A two-dimensional donor with Rashba and Dresselhaus couplings, in a Zeeman field

In effective atomic units, H = ½p² + 0.75σ_xp_y − 0.25σ_yp_x − 2σ_z − 1/r, with Pauli matrices σ. The Rashba and Dresselhaus constants are 0.5 and 0.25, with x along [110]. Enclose E, the second level with J_z = L_z + σ_z/2 ≡ 1/2 mod 2, in the 2D continuum.

Bounds, including intermediate ones, are rounded outwards (lower ones down, upper ones up), and each ε up to which W ≥ 0 is proved is rounded down. Gaps and percentages come from the printed numbers.

Without the attraction, H₀ has the lowest band ½p² − √((0.75p_y)² + (0.25p_x)² + 2²). At its minimum the spin lies along the field, and the energy is E₀ = −2.

Giving 0.365p² to the attraction puts its second level in this sector, n = 3/2, at −(2/9)/0.73. Then the band of H₀ − 0.365p² starts at −0.75²/0.54 − 0.27·2²/1.125 ≥ −2.0017. Together, E ≥ −2.3062.

To prove E ≥ ε, show that H − ε has at most one negative eigenvalue. For a share t of the kinetic energy, write H − ε = [t(p² + λ²)/2 − 1/r] + W. The bracket is diagonal in the Sturmians, which are Coulomb functions with the common exponent λ and ⟨1/r⟩ = 1. Its entries are tλn − 1, with n = radial nodes + |m| + ½, so only the first few are negative. If W ≥ 0, then W ≥ WP(PWP)⁻¹PW for any projector P (Aronszajn), and with P on a few Sturmians that leaves a finite matrix.

Now P takes all Sturmians with n ≤ N. The upper bound is Rayleigh–Ritz's in the same shells, with its own λ, and both are checked in interval arithmetic.
N | functions | λ | t | lower | upper | gap/binding | seconds, given λ
3/2 | 4 | 0.9 | 0.72 | −2.292 | −2.222 | 0.28 | 0.01
5/2 | 9 | 1 | 0.52 | −2.2609 | −2.2486 | 0.049 | 0.009
9/2 | 25 | 1.2 | 0.349 | −2.25187 | −2.25163 | 9.5e-4 | 0.01
13/2 | 49 | 1.2 | 0.34 | −2.2517446 | −2.2517406 | 1.6e-5 | 0.01
19/2 | 100 | 1.2 | 0.34 | −2.251742318 | −2.251742304 | 5.6e-8 | 0.02
The binding energy obeys 0.251742304 ≤ E₀ − E ≤ 0.251742318, and relative gaps use its lower end. The earlier lower bound falls short of the best upper one by 22% (shared kinetic energy).

Keeping only the lowest angular momenta, at N = 13/2 and the same λ, with t searched afresh:
max abs(m) | its weight in ψ at N = 19/2 (uncertified) | lower | upper
0 | 0.9904 | −2.41 | −2.222
1 | 0.0068 | −2.263 | −2.2500
2 | 0.0027 | −2.2538 | −2.25159
3 | 3.4e-5 | −2.251760 | −2.2517331
4 | 8.9e-6 | −2.2517481 | −2.2517401

At N = 13/2 and λ = 1.2, a small t leaves more Sturmians with tλn < 1, and a large t makes W ≥ 0 fail sooner:
t | 1/(tλ) | W ≥ 0 is proved up to ε = | lower
0.03 | 27.8 | −2.0216 | none found
0.09 | 9.26 | −2.0648 | none found
0.2 | 4.17 | −2.1440 | −2.2517513
0.34 | 2.45 | −2.2448 | −2.2517446
0.67 | 1.24 | −2.4824 | −2.483

The best Ritz function's moments (uncertified) are ⟨1/r⟩ ≈ 0.491, ⟨r⟩ ≈ 3.10, ⟨σ_xp_y⟩ ≈ −0.0832, ⟨σ_yp_x⟩ ≈ 0.0209 and ⟨σ_z⟩ ≈ 0.986.

Other levels, bounded the same way:
sector | level | lower | upper | level − E ≥ | ≤
J_z ≡ −1/2 mod 2 | 1 | −2.32225 | −2.32224 | −0.07051 | −0.07049
J_z ≡ 1/2 mod 2 | 1 | −4.13968 | −4.13967 | −1.88794 | −1.88792

Varying a factor on the coupling, which leaves E₀ the same:
factor | binding at least | at most
0.3 | 0.22456 | 0.22457
0.7 | 0.23568 | 0.23569
1 | 0.25174 | 0.25175
1.4 | 0.28933 | 0.28934